Temple–Kato bounds from the top down for a particle on the 4-sphere

(a) A particle on the unit 4-sphere has H = −∇² + V with V = −(1/2) cos θ (ħ²/2m = 1), where θ is the angle from a pole. E₀ < E₁ < … are its levels among functions of θ alone. Starting from a crude lower bound on E₂, enclose E₁ and then E₀.
(b) As in (a), with V = −cos θ.
(c) As in (a), with V = −4 cos θ.

Bounds are rounded outwards (lower ones down, upper ones up), and energy variances are rounded up. Gaps and percentages come from the rounded numbers as printed.

(a) Here ∇²ψ = ψ″ + 3ψ′ cot θ, with weight sin³θ. With c = cos θ ∈ [−1, 1], V = −c/2.

Without V, level n is n(n + 3). Since
  V + 1/2 = 1/2 − c/2 = (1/2)(1 − c) ≥ 0
min–max gives E₂ ≥ 10 − 1/2 = 19/2.

Write η for a state's mean energy and σ² for its variance. For χ = −1/24 + c + c²/12, (H − 4)χ = c/48 − c³/24. Averaging over the normalized measure, ⟨cⁿ⁺²⟩/⟨cⁿ⟩ = (n + 1)/(n + 5) and odd moments vanish, so ⟨c²⟩ = 1/5, ⟨c⁴⟩ = 3/35 and ⟨c⁶⟩ = 1/21. Then
  ‖χ‖² = ⟨c⁴/144 + c³/6 + 143c²/144 − c/12 + 1/576⟩ = 1/1680 + 143/720 + 1/576 = 4051/20160
  (χ, (H − 4)χ) = ⟨−c⁵/288 − c⁴/24 + c³/288 + c²/48 − c/1152⟩ = −1/280 + 1/240 = 1/1680
  ‖(H − 4)χ‖² = ⟨c⁶/576 − c⁴/576 + c²/2304⟩ = 1/12096 − 1/6720 + 1/11520 = 1/48384
so η₁ = 4 + (1/1680)/(4051/20160) = 16216/4051 and σ₁² = (1/48384)/(4051/20160) − (12/4051)² < 0.0000941. As (H − E₁)(H − 19/2) ≥ 0, E₁ ≥ 16216/4051 − 0.0000941/(19/2 − 16216/4051) > 4.002945.

Now E₁ ≥ 4 serves in Temple's inequality for the lowest level. For ψ = 1 + c/8, Hψ = −c²/16. With the same moments,
  ‖ψ‖² = ⟨c²/64 + c/4 + 1⟩ = 1/320 + 1 = 321/320
  (ψ, Hψ) = ⟨−c³/128 − c²/16⟩ = −1/80
  ‖Hψ‖² = ⟨c⁴/256⟩ = 3/8960
so η = (−1/80)/(321/320) = −4/321 and σ² = (3/8960)/(321/320) − (4/321)² < 0.000179. Thus E₀ ≥ −4/321 − 0.000179/(4 + 4/321) > −0.012506.

Since E₀ ≤ −4/321, also (H + 4/321)(H − E₁) ≥ 0, and χ gives Kato's E₁ ≤ 16216/4051 + 0.0000941/(16216/4051 + 4/321) < 4.002986.

So −0.012506 ≤ E₀ ≤ −0.012461, a gap of 0.0092% of the zero-point energy (0.488). Numerically (uncertified) E₀ ≈ −0.0124789. On the same scale the lower bound misses it by 0.0056%, and the upper by 0.0037%. The interval 4.002945 ≤ E₁ ≤ 4.002986, around the numerical 4.0029555, is 0.0010% of the numerical spacing.

(b) With c = cos θ ∈ [−1, 1], V = −c.

Without V, level n is n(n + 3). Since
  V + 1 = 1 − c ≥ 0
min–max gives E₂ ≥ 10 − 1 = 9.

For χ = −1/12 + c + c²/6, (H − 4)χ = c/12 − c³/6. Averaging over the normalized measure, ⟨cⁿ⁺²⟩/⟨cⁿ⟩ = (n + 1)/(n + 5) and odd moments vanish, so ⟨c²⟩ = 1/5, ⟨c⁴⟩ = 3/35 and ⟨c⁶⟩ = 1/21. Then
  ‖χ‖² = ⟨c⁴/36 + c³/3 + 35c²/36 − c/6 + 1/144⟩ = 1/420 + 7/36 + 1/144 = 1027/5040
  (χ, (H − 4)χ) = ⟨−c⁵/36 − c⁴/6 + c³/36 + c²/12 − c/144⟩ = −1/70 + 1/60 = 1/420
  ‖(H − 4)χ‖² = ⟨c⁶/36 − c⁴/36 + c²/144⟩ = 1/756 − 1/420 + 1/720 = 1/3024
so η₁ = 4 + (1/420)/(1027/5040) = 4120/1027 and σ₁² = (1/3024)/(1027/5040) − (12/1027)² < 0.00149. As (H − E₁)(H − 9) ≥ 0, E₁ ≥ 4120/1027 − 0.00149/(9 − 4120/1027) > 4.0113858.

Now E₁ ≥ 4 serves in Temple's inequality for the lowest level. For ψ = 1 + c/4 + c²/48, Hψ = −c³/48 − c²/24 − 1/24. With the same moments,
  ‖ψ‖² = ⟨c⁴/2304 + c³/96 + 5c²/48 + c/2 + 1⟩ = 1/26880 + 1/48 + 1 = 9147/8960
  (ψ, Hψ) = ⟨−c⁵/2304 − 7c⁴/1152 − c³/32 − 49c²/1152 − c/96 − 1/24⟩ = −1/1920 − 49/5760 − 1/24 = −73/1440
  ‖Hψ‖² = ⟨c⁶/2304 + c⁵/576 + c⁴/576 + c³/576 + c²/288 + 1/576⟩ = 1/48384 + 1/6720 + 1/1440 + 1/576 = 629/241920
so η = (−73/1440)/(9147/8960) = −4088/82323 and σ² = (629/241920)/(9147/8960) − (4088/82323)² < 0.000081. Thus E₀ ≥ −4088/82323 − 0.000081/(4 + 4088/82323) > −0.0496781.

Since E₀ ≤ −4088/82323, also (H + 4088/82323)(H − E₁) ≥ 0, and χ gives Kato's E₁ ≤ 4120/1027 + 0.00149/(4120/1027 + 4088/82323) < 4.0120514.

So −0.0496781 ≤ E₀ ≤ −0.0496580, a gap of 0.0021% of the zero-point energy (0.950). Numerically (uncertified) E₀ ≈ −0.04966609. On the same scale the lower bound misses it by 0.0013%, and the upper by 0.00085%. The interval 4.0113858 ≤ E₁ ≤ 4.0120514, around the numerical 4.01157793, is 0.016% of the numerical spacing.

(c) With c = cos θ ∈ [−1, 1], V = −4c.

Without V, level n is n(n + 3). Since
  V + 4 = 4 − 4c = 4(1 − c) ≥ 0
min–max gives E₂ ≥ 10 − 4 = 6.

For χ = −1/3 + c + 2c²/3, (H − 4)χ = 4c/3 − 8c³/3. Averaging over the normalized measure, ⟨cⁿ⁺²⟩/⟨cⁿ⟩ = (n + 1)/(n + 5) and odd moments vanish, so ⟨c²⟩ = 1/5, ⟨c⁴⟩ = 3/35 and ⟨c⁶⟩ = 1/21. Then
  ‖χ‖² = ⟨4c⁴/9 + 4c³/3 + 5c²/9 − 2c/3 + 1/9⟩ = 4/105 + 1/9 + 1/9 = 82/315
  (χ, (H − 4)χ) = ⟨−16c⁵/9 − 8c⁴/3 + 16c³/9 + 4c²/3 − 4c/9⟩ = −8/35 + 4/15 = 4/105
  ‖(H − 4)χ‖² = ⟨64c⁶/9 − 64c⁴/9 + 16c²/9⟩ = 64/189 − 64/105 + 16/45 = 16/189
so η₁ = 4 + (4/105)/(82/315) = 170/41 and σ₁² = (16/189)/(82/315) − (6/41)² = 1532/5043. As (H − E₁)(H − 6) ≥ 0, E₁ ≥ 170/41 − (1532/5043)/(6 − 170/41) = 227/57 > 3.9824.

Now E₁ ≥ 19/5 serves in Temple's inequality for the lowest level. For ψ = 1 + c + c²/3, (H + 1)ψ = −4c³/3 − c²/3 + c + 1/3. With the same moments,
  ‖ψ‖² = ⟨c⁴/9 + 2c³/3 + 5c²/3 + 2c + 1⟩ = 1/105 + 1/3 + 1 = 47/35
  (ψ, (H + 1)ψ) = ⟨−4c⁵/9 − 13c⁴/9 − 4c³/3 + 7c²/9 + 4c/3 + 1/3⟩ = −13/105 + 7/45 + 1/3 = 23/63
  ‖(H + 1)ψ‖² = ⟨16c⁶/9 + 8c⁵/9 − 23c⁴/9 − 14c³/9 + 7c²/9 + 2c/3 + 1/9⟩ = 16/189 − 23/105 + 7/45 + 1/9 = 25/189
so η = −1 + (23/63)/(47/35) = −308/423 and σ² = (25/189)/(47/35) − (115/423)² < 0.0246. Thus E₀ ≥ −308/423 − 0.0246/(19/5 + 308/423) > −0.7336.

Since E₀ ≤ −308/423, also (H + 308/423)(H − E₁) ≥ 0, and χ gives Kato's E₁ ≤ 170/41 + (1532/5043)/(170/41 + 308/423) < 4.2087.

So −0.7336 ≤ E₀ ≤ −0.7281, a gap of 0.17% of the zero-point energy (3.27). Numerically (uncertified) E₀ ≈ −0.73015. On the same scale the lower bound misses it by 0.11%, and the upper by 0.063%. The interval 3.9824 ≤ E₁ ≤ 4.2087, around the numerical 4.12299, is 4.7% of the numerical spacing.